Quantum Max Cut on a graph with 12 vertices and 21 edges

On 12 qubits, hᵢⱼ = (1 − SWAPᵢⱼ)/2 projects on a singlet. Bound the top eigenvalue λ of Σ hᵢⱼ over the 21 edges 1–2, 1–6, 1–8, 2–3, 2–6, 3–4, 3–9, 4–5, 4–6, 4–10, 5–6, 5–12, 6–7, 7–8, 7–9, 7–11, 7–12, 8–9, 9–10, 10–11, 11–12.

Bounds are rounded outwards (lower ones down, upper ones up). Percentages come from the printed bounds, and the share of λ that the matching achieves is rounded down.

Any state's score bounds λ from below. A maximum cut, {1,2,4,5,7,9,11} | {3,6,8,10,12}, misses 1–2, 4–5, 7–9, 7–11, and scores 17/2 as a product state. Singlets on the matching 1–8, 2–6, 3–9, 4–10, 5–12, 7–11 leave 1/4 on the other edges, and score 6 + 15/4 = 9.75.

From above, a star of d edges has Σh ≤ (d+1)/2, so the positive parts of 2⟨h⟩ − 1 form a fractional matching. Its dual, yᵢ + yⱼ ≥ 1 with y = 1/2 on every vertex, gives λ ≤ (21 + 6)/2 = 13.5.

Squares of Hermitian operators are nonnegative, and expand by h² = h and {hᵢⱼ, hᵢₖ} = (hᵢⱼ + hᵢₖ − hⱼₖ)/2. Images are under (1 12)(2 11)(3 10)(4 9)(5 8)(6 7).
  (4 − 2h₁,₂ − h₁,₆ − 3h₁,₈)² = 16 − 8h₁,₂ − 4.5h₁,₆ − 10.5h₁,₈ − h₂,₆ − 3h₂,₈ − 1.5h₆,₈, weight 15, 2 images
  (2 − (h₂,₃ + h₃,₄ + h₃,₉))² = 4 − 2(h₂,₃ + h₃,₄ + h₃,₉) − 0.5(h₂,₄ + h₂,₉ + h₄,₉), weight 159, 2 images
  (5 − (h₁,₆ + h₅,₆) − 2(h₂,₆ + h₄,₆) − 3h₆,₇)² = 25 − 5(h₁,₆ + h₅,₆) − 9(h₂,₆ + h₄,₆) − 12h₆,₇ − (h₁,₂ + h₁,₄ + h₂,₅ + h₄,₅) − 0.5h₁,₅ − 1.5(h₁,₇ + h₅,₇) − 2h₂,₄ − 3(h₂,₇ + h₄,₇), weight 13, 2 images
  (4 − 3h₁,₈ − h₇,₈ − 2h₈,₉)² = 16 − 10.5h₁,₈ − 4.5h₇,₈ − 8h₈,₉ − 1.5h₁,₇ − 3h₁,₉ − h₇,₉, weight 15, 2 images
  (3 − 2(h₁,₂ + h₁,₆ + h₂,₆))² = 9 − 6(h₁,₂ + h₁,₆ + h₂,₆), weight 31, 2 images
  (3 − 2(h₄,₅ + h₄,₆ + h₅,₆))² = 9 − 6(h₄,₅ + h₄,₆ + h₅,₆), weight 31, 2 images
The weighted sum is ≥ 0, with constant 2×15×16 + 2×159×4 + 2×13×25 + 2×15×16 + 2×31×9 + 2×31×9 = 3998. Dropping non-edges, each coefficient of −h should reach 318:
  1–2, 11–12: 15×8 + 13×1 + 31×6 = 319
  1–6, 7–12: 15×4.5 + 13×5 + 31×6 = 318.5
  1–8, 5–12: 2×15×10.5 = 315, short by 3 each
  2–3, 10–11: 159×2 = 318
  2–6, 7–11: 15×1 + 13×9 + 31×6 = 318
  3–4, 9–10: 159×2 = 318
  3–9, 4–10: 159×2 = 318
  4–5, 8–9: 13×1 + 15×8 + 31×6 = 319
  4–6, 7–9: 13×9 + 15×1 + 31×6 = 318
  5–6, 7–8: 13×5 + 15×4.5 + 31×6 = 318.5
  6–7: 2×13×12 = 312, short by 6
Since h ≤ 1, λ ≤ (3998 + 12)/318 < 12.6101.

Diagonalization certifies 11.2510 ≤ λ ≤ 11.2511. Measured from the lower end, the stars are 20% off and these squares 12%. At level k of a hierarchy, a semidefinite program finds the best sum of squares of degree-k polynomials in Paulis or swaps:
  Pauli level 1 (36 moments): λ ≤ 15.8977, 41% off
  swap level 1 (801 moments, 0.3 s): λ ≤ 11.7807, 4.7% off
  Pauli level 2 (801 moments, 0.5 s): λ ≤ 11.4717, 2.0% off

Uncertified ⟨h⟩ at swap level 1 (in brackets, the top eigenstate), for one edge of each symmetry class: 0.46 (0.22) on 1–2, 0.44 (0.38) on 1–6, 0.81 (0.93) on 1–8, 0.68 (0.63) on 2–3, 0.55 (0.78) on 2–6, 0.64 (0.68) on 3–4, 0.60 (0.57) on 3–9, 0.47 (0.33) on 4–5, 0.49 (0.58) on 4–6, 0.46 (0.37) on 5–6, 0.57 (0.30) on 6–7. The relaxation puts 17.526 on the 55 pairs within {1…10,12}, where a total spin ≥ 1/2 allows (11 − 1)(11 + 3)/8 = 17.5. That constraint with its symmetry images gains almost nothing.

Total spin 6 scores 0. For each lower total spin S, the top eigenvalue, and its bound from swap level 1 with ⟨hS²⟩ = S(S+1)⟨h⟩ imposed:
  S = 5, irrep [11,1], dimension 12 − 1 = 11: 3.485; bound 3.505
  S = 4, irrep [10,2], dimension 66 − 12 = 54: 6.184; bound 6.482
  S = 3, irrep [9,3], dimension 220 − 66 = 154: 8.193; bound 8.741
  S = 2, irrep [8,4], dimension 495 − 220 = 275: 9.899; bound 10.343
  S = 1, irrep [7,5], dimension 792 − 495 = 297: 11.035; bound 11.391
  S = 0, irrep [6,6], dimension 924 − 792 = 132: 11.251; bound 11.744
Only S = 0 and 1 have bounds reaching λ.

By the printed squares alone, the matching achieves 9.75/12.6101 ≥ 77.3% of λ.